A renormalized lower bound for the spin-1 Heisenberg chain with rhombic anisotropy and a field along x

Each site n ∈ ℤ has a spin Sₙ of length 1 (ħ = 1), and

H = Σₙ [Sₙ·Sₙ₊₁ − [(Sˣₙ)² − (Sʸₙ)²] − 1.5 Sˣₙ].

Bound the ground-state energy per site, e, by consistent marginals that a matrix-product tensor compresses.

Bounds are rounded outwards (lower ones down, upper ones up). Gaps come from the printed numbers.

Turning every second spin by π about x makes the summand SˣₙSˣₙ₊₁ − SʸₙSʸₙ₊₁ − SᶻₙSᶻₙ₊₁ − (Sˣₙ)² + (Sʸₙ)² − 1.5 Sˣₙ, and all below is in that frame. Take the matrix-product state with A(+) = [[6, −1], [1, −1]], A(0) = [[1, 3], [−3, 1]] and A(−) = [[2, 0], [0, −2]]. On the entries 11, 12, 22 of a symmetric M, its transfer map M → ΣAMAᵀ is [[41, −6, 10], [3, −19, 4], [10, −8, 6]], with leading eigenvalue 43.16. Contracting with the left and right fixed points [[0.797, −0.052], [−0.052, 0.203]] and [[0.797, 0.052], [0.052, 0.203]] (shown rounded) gives ⟨SˣₙSˣₙ₊₁⟩ = −0.2262, ⟨SʸₙSʸₙ₊₁⟩ = 0.0971, ⟨SᶻₙSᶻₙ₊₁⟩ = 0.4660, ⟨(Sˣₙ)²⟩ = 0.8292, ⟨(Sʸₙ)²⟩ = 0.3090 and ⟨Sˣₙ⟩ = 0.2956, so e ≤ −1.7529. Bond dimension χ = 48 gives e ≤ −1.85030. The best product state found has −1.62500, which puts the correlation energy at about 0.22530. Gaps to −1.85030, in brackets below, are fractions of that.

Minimizing the energy over density matrices of a window whose left and right marginals agree gives e ≥ −2.246 on 2 sites (176%), −1.943 on 3 (41%), −1.890 on 4 (18%) and −1.865 on 5 (6.5%), the last in 12 s.

Beyond four sites, keep only ω = (1⊗W⊗1)ρ(1⊗W⊗1)ᵀ, of side 9χ², where W sends the inner spins to the product of their matrices: ++ → [[35, −5], [5, 0]], +0 → [[9, 17], [4, 2]], +− → [[12, 2], [2, 2]], 0+ → [[9, −4], [−17, 2]], 00 → [[−8, 6], [−6, −8]], 0− → [[2, −6], [−6, −2]], −+ → [[12, −2], [−2, 2]], −0 → [[2, 6], [6, −2]], −− → [[4, 0], [0, 4]], and so on. If R and L multiply in one more spin's matrix on the right and on the left, the next length's ω′ ⪰ 0 has tr_right ω′ = (1⊗R)ω(1⊗R)ᵀ and tr_left ω′ = (L⊗1)ω(L⊗1)ᵀ. The state is also averaged over the rotation by π about x, which the four-site ρ must respect. The true state meets all these conditions whatever the tensor, so each entry below is a lower bound on e. A column ends when it stalls, closes the gap or grows costly.

sites | side of ρ | the tensor above | a χ = 3 tensor with energy −1.8459
6 | 729 | −1.867 (7.4%), 0.3 s | −1.862 (5.2%), 2 s
8 | 6561 | −1.866 (7.0%), 0.4 s | −1.8547 (2.0%), 5 s
12 | 3¹² | −1.866 (7.0%), 0.6 s | −1.8518 (0.67%), 9 s
16 | 3¹⁶ | −1.865 (6.5%), 0.9 s | −1.8514 (0.49%), 18 s
24 | 3²⁴ | not run | −1.85130 (0.44%), 28 s

Compression leaves a gap of 0.00100 at best in this table, 15 times smaller than the 0.01470 of five full sites. A random χ = 2 tensor gives −1.861 (4.7%) on 12 sites, which beats the tensor above there. Altogether −1.85130 ≤ e ≤ −1.85030. The lower bound comes from the table's entry for 24 sites and χ = 3, and the upper from the state with χ = 48, by separate certificates that are not printed.

uncertified mean, in the turned frame | optimum on 24 sites, χ = 3 | a trial state of large χ
SˣₙSˣₙ₊₁ | −0.3779 | −0.3757
SʸₙSʸₙ₊₁ | 0.1057 | 0.1038
SᶻₙSᶻₙ₊₁ | 0.3680 | 0.3654
(Sˣₙ)² | 0.9049 | 0.9063
(Sʸₙ)² | 0.2628 | 0.2609
Sˣₙ | 0.2383 | 0.2400